Quantum bond vibrations in a C₁₂H₁₀ skeleton with one six-membered ring and one eight-membered ring

In a Su–Schrieffer–Heeger model without Coulomb terms, 12 π electrons in all, each of spin ½, move on 12 carbon atoms, bonded along 1–2–3–4–5–6–7–8–1, 4–12–11–10–9–5. The one-electron matrix h has −t on each of the 13 bonds, and each t is the coordinate of its own untruncated oscillator, with the potential (t − 1)²/κ and the quantum ω. In units of an unstrained bond's hopping, κ = 0.6 and ω = 0.2. Enclose the ground energy E, counted from the free oscillators' zero-point energy.

Bounds are rounded outwards (lower ones down, upper ones up), and both terms of a bond's energy are rounded so as to lower it. The tables' gaps come from the printed numbers.

At t = 1, det(x + h) = (x⁶ − 3x⁵ − 2x⁴ + 10x³ − x² − 7x + 1)(x⁶ + 3x⁵ − 2x⁴ − 10x³ − x² + 7x + 1). The occupied Hückel levels are −2.283, −1.752, −1.514, −1.251, −0.916, −0.144, which before rounding give −15.721. A Lewis structure that doubles 1–8, 2–3, 4–12, 5–9, 6–7, 10–11, at t = 1.6, gives E ≤ −6·2.6 = −15.6.

At any geometry the electrons' energy is at least −tr|X|, with X = h − μ, and tr|X| ≤ tr(A + XA⁻¹X)/2 for every matrix A > 0. That is quadratic in the t's, so H lies above a set of softened harmonic oscillators. For μ = 0 and a diagonal A, each atom adds −A/2. A bond gains −ct², with c the mean of 1/A on its two atoms, and its ground energy is −c/(1 − κc) + (ω/2)(√(1 − κc) − 1).
A = 2.1, as in McClelland's bound, gives E ≥ −12·1.05 − 13(0.6667 + 0.0155) = −21.4686. Better, take A = 2 on the ten atoms with two bonds and 2.4 on the two atoms with three bonds:
eight bonds of type 2–2: c = 1/2, 1 − κc = 7/10, energy −0.7143 − 0.0164
four bonds of type 2–3: c = 11/24, 1 − κc = 29/40, energy −0.6322 − 0.0149
one bond of type 3–3: c = 5/12, 1 − κc = 3/4, energy −0.5556 − 0.0134
So E ≥ −(10·2 + 2·2.4)/2 − 8·0.7307 − 4·0.6471 − 1·0.569 = −21.403.

From above, relaxing the bonds to t = 1 + κp, with p the bond order, moves the levels to −3.08, −2.42, −2.07, −1.68, −1.28, −0.44, at an elastic cost of 3.142. From the unrounded levels, that determinant gives E ≤ −18.815, and mixing in states with one phonon and one electron–hole pair gives E ≤ −18.885 (30 ms). The unrounded levels' HOMO–LUMO gap goes from 0.288 to 0.890. The tables give upper minus lower bound relative to the upper bound's gain over Hückel, here 3.164. The choice A = |X|, with μ at the Fermi level, makes the inequality exact at one geometry. At the relaxed one its diagonal is 1.75, 1.78, 1.72, 2.08, 2.08, 1.72, 1.78, 1.75, 1.80, 1.84, 1.84, 1.80. The first two rows are worked above, and each later bound is a separate certificate with a full matrix A.
A | E ≥ | gap
a number | −21.4686 | 82%
by number of bonds | −21.403 | 80%
|X| with every t ≈ 1.36 | no bound: the oscillators are unstable | undefined
|X| at the relaxed geometry | −19.192 | 9.7%
optimized (9 ms) | −19.179 | 9.3%

At the relaxed geometry the comparison potential touches the true one and is convex, so for classical nuclei that geometry is the global minimum (to 10⁻⁶ in energy). The optimized A leaves frequencies of 0.52, 0.58, 0.62, 0.69, 0.70, 0.71, 0.75, 0.77, 0.80, 0.83, 0.83, 0.84, 0.86 times ω. Against the determinant it loses 0.364, 3.5% of that in the potential's minimum and 96.5% in zero-point energy, while the phonon admixture gains 0.070. Uncertified:
bonds | Hückel p | relaxed t | mean t in the lower bound
1–2, 7–8 | 0.44 | 1.22 | 1.26
1–8 | 0.80 | 1.52 | 1.47
2–3, 6–7 | 0.82 | 1.53 | 1.48
3–4, 5–6 | 0.37 | 1.19 | 1.22
4–5 | 0.56 | 1.34 | 1.32
4–12, 5–9 | 0.66 | 1.40 | 1.38
9–10, 11–12 | 0.62 | 1.38 | 1.39
10–11 | 0.69 | 1.41 | 1.39

one change | range of relaxed t | E ≥, relaxed A | E ≥, optimized A | E ≤ | gap
ω = 0.03 | as above | −18.873 | −18.872 | −18.827 | 1.4%
ω = 0.3 | as above | −19.380 | −19.352 | −18.915 | 14%
ω = 0.5 | as above | −19.757 | −19.679 | −18.969 | 22%
ω = 1 | as above | −20.697 | −20.425 | −19.079 | 40%
κ = 0.1 | 1.04 to 1.08 | −16.328 | −16.324 | −16.245 | 15%
κ = 0.2 | 1.07 to 1.17 | −16.917 | −16.908 | −16.771 | 13%
κ = 0.3 | 1.10 to 1.26 | −17.494 | −17.483 | −17.297 | 12%
κ = 1.2 | 1.33 to 2.09 | −22.544 | −22.533 | −22.098 | 6.8%
κ = 1.5 | 1.39 to 2.39 | −24.219 | −24.207 | −23.722 | 6.1%